Do 6gδ and 6hφ cross in LiHe⁴⁺?

An electron in ℝ³ has H = −½Δ − 3/r_A − 2/r_B in atomic units, with A and B fixed R apart. In ξ = (r_A+r_B)/R and η = (r_B−r_A)/R, the level 6gδ has axial angular momentum m = 2, one node in ξ and 2 nodes in η, and 6hφ has m = 3, no node in ξ and 2 nodes in η (the names are those of the united atom). Are their energies E(R) ever equal?

Bounds are rounded outwards (lower ones down, upper ones up). The column "apart by at least" and the percentage come from the printed bounds.

6gδ starts from charge 5's 6g as −25/72 − 0.0008017R². 4dδ, 5fδ and 6gδ never cross, so at large R they end at −9/32 (n = 4 on A), −9/50 (n = 5 on A) and −1/8 (n = 4 on B) (in a tie B's state is lower, as it feels the larger neighbour), 6gδ with parabolic numbers n₁ = 1, n₂ = 0. There it is about −1/8 − 3/R + 9/R².
6hφ starts from charge 5's 6h as −25/72 − 0.0001079R². 4fφ, 5gφ and 6hφ never cross, so at large R they end at −9/32 (n = 4 on A), −9/50 (n = 5 on A) and −1/8 (n = 4 on B) (in a tie B's state is lower, as it feels the larger neighbour), 6hφ with parabolic numbers n₁ = 0, n₂ = 0. There it is about −1/8 − 3/R.
These series put 6gδ lower at small R and 6hφ lower at large R.

With E = −2p²/R², 2r_Ar_B(H−E) is the sum of X = −∂(ξ²−1)∂ + m²/(ξ²−1) + p²(ξ²−1) − 5Rξ on ξ > 1 and Y = −∂(1−η²)∂ + m²/(1−η²) + p²(1−η²) − Rη on |η| < 1. 6gδ pairs X's second eigenvalue α with Y's third β, and 6hφ the lowest with the third. As α + β grows with p and vanishes at the level, a level is above a trial energy exactly when its α + β > 0 there. On Laguerre and Legendre series, X and Y are diagonal plus a sum of squares. Dropping the squares beyond a cut gives exact floors under α and β, and zeroing the coefficients beyond it gives ceilings.
At R = 6 and p = 2.5, 6gδ has α ≤ −24.1 and β ≤ 23.9, so α + β ≤ −0.2; 6hφ has α ≥ −33.91 and β ≥ 34.08, so α + β ≥ 0.17. So 6gδ < −2(2.5/6)² < 6hφ.
At R = 10 and p = 4.05, 6gδ has α ≥ −30.0 and β ≥ 30.2, so α + β ≥ 0.2; 6hφ has α ≤ −41.2 and β ≤ 40.8, so α + β ≤ −0.4. So 6hφ < −2(4.05/10)² < 6gδ.
Hence they cross between 6 and 10. At 10, cuts at N Laguerre and L Legendre terms give:
N | L | 6hφ | 6gδ | apart by at least | time
3 | 4 | [−0.376, −0.326] | [−0.360, −0.316] | overlap | 6 ms
3 | 6 | [−0.335, −0.331] | [−0.335, −0.322] | overlap | 7 ms
4 | 8 | [−0.33117, −0.33115] | [−0.32578, −0.32563] | 0.00537 | 7 ms

Bisecting [6, 10], with cuts that enclose each level to 1/30 of their difference before rounding:
R | 6gδ | 6hφ | lower | N, L (each the larger of the two levels')
8 | [−0.33932, −0.33930] | [−0.33995, −0.33994] | 6hφ | 5, 8
7 | [−0.3452, −0.3451] | [−0.3433, −0.3432] | 6gδ | 5, 7
7.5 | [−0.34236, −0.34234] | [−0.34169, −0.34168] | 6gδ | 5, 8
7.8 | [−0.34056, −0.34055] | [−0.34067, −0.34066] | 6hφ | 5, 9
7.6 | [−0.34177, −0.34175] | [−0.34136, −0.34135] | 6gδ | 5, 8
7.7 | [−0.34117, −0.34115] | [−0.34102, −0.34101] | 6gδ | 5, 8
7.75 | [−0.340857, −0.340856] | [−0.340843, −0.340842] | 6gδ | 5, 9
7.78 | [−0.340674, −0.340673] | [−0.340739, −0.340737] | 6hφ | 5, 9
7.76 | [−0.340796, −0.340795] | [−0.340808, −0.340807] | 6hφ | 5, 9
A crossing lies in [7.75, 7.76], a range of 0.13%. The product RE falls as R grows, by the virial theorem, so the energy there is between 7.76×(−0.3408)/7.75 ≥ −0.34124 and 7.75×(−0.34085)/7.76 ≤ −0.34041, using long cuts for 6gδ's floor at 7.76 and its ceiling at 7.75.

There, uncertified, 6gδ has kinetic energy 0.294, ⟨ξ⟩ = 1.94 and ⟨η⟩ = −0.06 in its eigenfunctions of X and Y, and 6hφ has 0.314, 2.03 and −0.02, so the slopes differ by 0.020/7.75 ≈ 0.0026.

Since RE falls, on a stretch [x, y] the difference 6gδ − 6hφ is at least (y × 6gδ's floor at y − x × 6hφ's ceiling at x)/y:
on [18.4, 20], (18.4×0.281 − 20×0.257)/20 ≥ 0.00152;
on [17.1, 18.4], (17.1×0.289 − 18.4×0.266)/18.4 ≥ 0.00258;
on [16, 17.1], (16×0.296 − 17.1×0.275)/17.1 ≥ 0.00195;
on [15.1, 16], (15.1×0.301 − 16×0.283)/16 ≥ 0.00106;
on [14.35, 15.1], (14.35×0.306 − 15.1×0.289)/15.1 ≥ 0.00180;
on [13.71, 14.35], (13.71×0.31 − 14.35×0.295)/14.35 ≥ 0.00117;
on [13.16, 13.71], (13.16×0.313 − 13.71×0.299)/13.71 ≥ 0.00144;
on [10, 10.15], (10×0.3311 − 10.15×0.3247)/10.15 ≥ 0.00150.
With 10 more such stretches, not shown, that excludes a crossing from 10 to 20.